Do the charges −1, −0.95 and 0.95 bind at masses 1, 2/3 and 1/4?

In the 3D continuum (ħ = 1), three particles with masses 1, 2/3 and 1/4 and charges −1, −0.95 and 0.95 have
H = p₁²/2 + 3p₂²/4 + 2p₃² + 0.95/r₁₂ − 0.95/r₁₃ − 0.9025/r₂₃.
E is the bottom of the spectrum at zero total momentum.

Final and intermediate bounds are rounded outwards (lower ones down, upper ones up), with their coefficients rounded in the safe direction. The percentage comes from the printed numbers.

1. The threshold. The atom 13 has reduced mass 0.2 and energy −0.09025 and the atom 23 has reduced mass 2/11 and energy −130321/1760000, so binding means E < −0.09025. Far away, particle 2 feels 0.0475/r, so any binding has to come from short distances.

2. One exponential. Any state's mean energy bounds E from above. Put r₁₂ = x + y, r₁₃ = x + z, r₂₃ = y + z, with volume r₁₂r₁₃r₂₃ dx dy dz. For the weight exp(−αx − βy − γz), let Π = αβγ. In units of 1/Π³, the overlap (the integral of 1) is 2(α + β + γ)(αβ + αγ + βγ) − 4Π, and the integral of 1/r₁₂ is 2α²β² + (α + β + γ)Π. By parts, ψ = e^(−F) has ⟨p²⟩ = ⟨∇²F⟩/2. Between two exponentials with exponents a, b and a′, b′ at a particle, its p² gives (a + b)(a′ + b′) − (ab′ + a′b)(1 − cos θ), with θ the angle there, and the integral of 1 − cos θ₁ is 4α²(β + γ). Take ψ = exp(−r₁₂/2 − 13r₁₃/2).
ψ² has (α, β, γ) = (14, 1, 13), Π = 182 and overlap 2·28·209 − 4·182 = 10976. 1/r₁₂ gives 2·14² + 5096 = 5488, 1/r₁₃ gives 2·182² + 5096 = 71344 and 1/r₂₃ gives 2·13² + 5096 = 5434.
Then p₁² gives (1/2)·5488 + (13/2)·71344 = 466480, p₂² gives (1/2)·5488 = 2744 and p₃² gives (13/2)·71344 = 463736. The kinetic energy is (1/2)·466480 + (3/4)·2744 + 2·463736 = 1162770 and the net attraction is −0.95·5488 + 0.95·71344 + 0.9025·5434 = 67467.385.
Multiplying the exponents by λ gives ⟨H⟩ ≤ 105.94λ² − 6.1468λ. At λ ≈ 0.02901, E ≤ −6.1468²/(4·105.94) ≤ −0.08916. That is 1.2% above −0.09025.

3. Two exponentials. Take ψ = φ + χ, with φ = exp(−r₁₂ − 14r₁₃) and χ = exp(−5r₁₃ − 11r₂₃).
φ² has (α, β, γ) = (30, 2, 28), Π = 1680 and overlap 2·60·956 − 4·1680 = 108000. 1/r₁₂ gives 2·60² + 100800 = 108000, 1/r₁₃ gives 2·840² + 100800 = 1512000 and 1/r₂₃ gives 2·56² + 100800 = 107072.
Then p₁² gives 108000 + 14·1512000 = 21276000, p₂² gives 108000 and p₃² gives 14·1512000 = 21168000. The kinetic energy is (1/2)·21276000 + (3/4)·108000 + 2·21168000 = 53055000 and the net attraction is −0.95·108000 + 0.95·1512000 + 0.9025·107072 = 1430432.48.
φχ has (α, β, γ) = (20, 12, 30), Π = 7200 and overlap 2·62·1200 − 4·7200 = 120000. 1/r₁₂ gives 2·240² + 446400 = 561600, 1/r₁₃ gives 2·600² + 446400 = 1166400 and 1/r₂₃ gives 2·360² + 446400 = 705600. The three 1 − cos θ give 67200, 28800 and 115200.
Then p₁² gives 75·120000 − 5·67200 = 8664000, p₂² gives 11·120000 − 11·28800 = 1003200 and p₃² gives 224·120000 − 154·115200 = 9139200. The kinetic energy is (1/2)·8664000 + (3/4)·1003200 + 2·9139200 = 23362800 and the net attraction is −0.95·561600 + 0.95·1166400 + 0.9025·705600 = 1211364.
χ² has (α, β, γ) = (10, 22, 32), Π = 7040 and overlap 2·64·1244 − 4·7040 = 131072. 1/r₁₂ gives 2·220² + 450560 = 547360, 1/r₁₃ gives 2·320² + 450560 = 655360 and 1/r₂₃ gives 2·704² + 450560 = 1441792.
Then p₁² gives 5·655360 = 3276800, p₂² gives 11·1441792 = 15859712 and p₃² gives 5·655360 + 11·1441792 = 19136512. The kinetic energy is (1/2)·3276800 + (3/4)·15859712 + 2·19136512 = 51806208 and the net attraction is −0.95·547360 + 0.95·655360 + 0.9025·1441792 = 1403817.28.
Relative to φ², the other two have the weights 2·(7/30)³ ≈ 0.02540741 and (21/88)³ ≈ 0.01358970. The sums are about 112830 for the norm, 54352600 for the kinetic energy and 1480290 for the attraction.
Multiplying the exponents by λ gives ⟨H⟩ ≤ 481.73λ² − 13.119λ. At λ ≈ 0.01362, E ≤ −13.119²/(4·481.73) ≤ −0.08931.

Result: E ≤ −0.09025, the threshold itself. The trial states reach only −0.08931, so they fail to prove binding. Their failure doesn't prove its absence.